Temple's inequality for a well between two plateaus

(a) A particle on the line has H = −d²/dx² + V with V = 12 tanh⁴x + 2 tanh x (ħ²/2m = 1). E₀ is its lowest energy. Enclose E₀ from the mean and variance of H in simple states, with a proved bound on the next level.
(b) As in (a), with V = 20 tanh⁴x + 2 tanh x.
(c) As in (a), with V = 60 tanh⁴x + 2 tanh x.

Bounds are rounded outwards (lower ones down, upper ones up), ρ is rounded down, and energy variances are rounded up. Gaps and percentages come from the rounded numbers as printed.

(a) Put t = tanh x ∈ (−1, 1), so that t′ = 1 − t² and V = 12t⁴ + 2t, which tends to 10 on the left and 14 on the right.

Let E₁ be the bottom of the rest of the spectrum. The Rosen–Morse potential V₀ = 12t² + 2t has levels eₙ = 12 − (3 − n)² − 1/(3 − n)² while 3 − n > 1, and a continuum from 10. Since
  V − V₀ + 3 = 12t⁴ − 12t² + 3 = 12(t² − 1/2)² ≥ 0
min–max gives E₁ ≥ 31/4 − 3 = 19/4.

If E₁ ≥ ρ, then (H − E₀)(H − ρ) ≥ 0, so a state of mean energy η < ρ and variance σ² gives Temple's bounds η − σ²/(ρ − η) ≤ E₀ ≤ η. Take ρ = 19/4.

For ψ = φ = e^(−x/2) (sech x)^(5/2), (H − 9/4)ψ = (12t⁴ − 35t²/4 − t/2)φ. Averaging over the normalized φ², (n + 5)⟨tⁿ⁺¹⟩ = n⟨tⁿ⁻¹⟩ − ⟨tⁿ⟩, so ⟨t⟩ = −1/5, ⟨t²⟩ = 1/5, ⟨t³⟩ = −3/35, ⟨t⁴⟩ = 3/35, ⟨t⁵⟩ = −1/21, ⟨t⁶⟩ = 1/21 and ⟨t⁸⟩ = 1/33. Then
  (ψ, (H − 9/4)ψ) = ⟨12t⁴ − 35t²/4 − t/2⟩ = 36/35 − 7/4 + 1/10 = −87/140
  ‖(H − 9/4)ψ‖² = ⟨144t⁸ − 210t⁶ − 12t⁵ + 1225t⁴/16 + 35t³/4 + t²/4⟩ = 48/11 − 10 + 4/7 + 105/16 − 3/4 + 1/20 = 4913/6160
so η = 9/4 − 87/140 = 57/35 and σ² = 4913/6160 − (87/140)² < 0.412. Thus E₀ ≥ 57/35 − 0.412/(19/4 − 57/35) > 1.496.

So 1.496 ≤ E₀ ≤ 1.629, a gap of 6.3% of the zero-point energy (2.12). Numerically (uncertified) E₀ ≈ 1.5959. On the same scale the lower bound misses it by 4.7%, and the upper by 1.6%. With the numerical E₁ ≈ 5.577 for ρ, this state would give about 1.5242 (uncertified).

(b) Put t = tanh x ∈ (−1, 1), so that t′ = 1 − t² and V = 20t⁴ + 2t, which tends to 18 on the left and 22 on the right.

The Rosen–Morse potential V₀ = 63t²/4 + 7t/4 has levels eₙ = 63/4 − (7/2 − n)² − (49/64)/(7/2 − n)² while 7/2 − n > √14/4, and a continuum from 14. Since
  V − V₀ + 10/3 = 20t⁴ − 63t²/4 + t/4 + 10/3 = 20(t² − 2/5)² + (1/4)(t + 1/2)² + 17/240 ≥ 0
min–max gives E₁ ≥ 3751/400 − 10/3 = 7253/1200.

Take ρ = 6.

For ψ = φ = e^(−x/2) (sech x)^(13/4), (H − 3)ψ = (20t⁴ − 221t²/16 − 5t/4)φ. Averaging over the normalized φ², (n + 13/2)⟨tⁿ⁺¹⟩ = n⟨tⁿ⁻¹⟩ − ⟨tⁿ⟩, so ⟨t⟩ = −2/13, ⟨t²⟩ = 2/13, ⟨t³⟩ = −12/221, ⟨t⁴⟩ = 12/221, ⟨t⁵⟩ = −40/1547, ⟨t⁶⟩ = 40/1547 and ⟨t⁸⟩ = 16/1105. Then
  (ψ, (H − 3)ψ) = ⟨20t⁴ − 221t²/16 − 5t/4⟩ = 240/221 − 17/8 + 5/26 = −1497/1768
  ‖(H − 3)ψ‖² = ⟨400t⁸ − 1105t⁶/2 − 50t⁵ + 48841t⁴/256 + 1105t³/32 + 25t²/16⟩ = 1280/221 − 100/7 + 2000/1547 + 663/64 − 15/8 + 25/104 = 150861/99008
so η = 3 − 1497/1768 = 3807/1768 and σ² = 150861/99008 − (1497/1768)² < 0.807. Thus E₀ ≥ 3807/1768 − 0.807/(6 − 3807/1768) > 1.943.

So 1.943 ≤ E₀ ≤ 2.154, a gap of 8.3% of the zero-point energy (2.54). Numerically (uncertified) E₀ ≈ 2.0990. On the same scale the lower bound misses it by 6.1%, and the upper by 2.2%. With the numerical E₁ ≈ 7.226 for ρ, this state would give about 1.9942 (uncertified).

(c) Put t = tanh x ∈ (−1, 1), so that t′ = 1 − t² and V = 60t⁴ + 2t, which tends to 58 on the left and 62 on the right.

The Rosen–Morse potential V₀ = 30t² + 5t/2 has levels eₙ = 30 − (5 − n)² − (25/16)/(5 − n)² while 5 − n > √5/2, and a continuum from 55/2. Since
  V − V₀ + 17/4 = 60t⁴ − 30t² − t/2 + 17/4 = 60(t² − 1/4)² + (1/2)(1 − t) ≥ 0
min–max gives E₁ ≥ 3559/256 − 17/4 = 2471/256.

Take ρ = 19/2.

For ψ = φ = (sech x)^(9/2), (H − 9/2)ψ = (60t⁴ − 99t²/4 + 2t)φ. Averaging over the normalized φ², (n + 9)⟨tⁿ⁺¹⟩ = n⟨tⁿ⁻¹⟩, so ⟨t⟩ = 0, ⟨t²⟩ = 1/10, ⟨t³⟩ = 0, ⟨t⁴⟩ = 1/40, ⟨t⁵⟩ = 0, ⟨t⁶⟩ = 1/112 and ⟨t⁸⟩ = 1/256. Then
  (ψ, (H − 9/2)ψ) = ⟨60t⁴ − 99t²/4 + 2t⟩ = 3/2 − 99/40 = −39/40
  ‖(H − 9/2)ψ‖² = ⟨3600t⁸ − 2970t⁶ + 240t⁵ + 9801t⁴/16 − 99t³ + 4t²⟩ = 225/16 − 1485/56 + 9801/640 + 2/5 = 14599/4480
so η = 9/2 − 39/40 = 141/40 and σ² = 14599/4480 − (39/40)² < 2.31. Thus E₀ ≥ 141/40 − 2.31/(19/2 − 141/40) = 30003/9560 > 3.13.

So 3.13 ≤ E₀ ≤ 3.53, a gap of 11% of the zero-point energy (3.73). Numerically (uncertified) E₀ ≈ 3.425. On the same scale the lower bound misses it by 7.9%, and the upper by 2.8%. With the numerical E₁ ≈ 11.79 for ρ, this state would give about 3.246 (uncertified).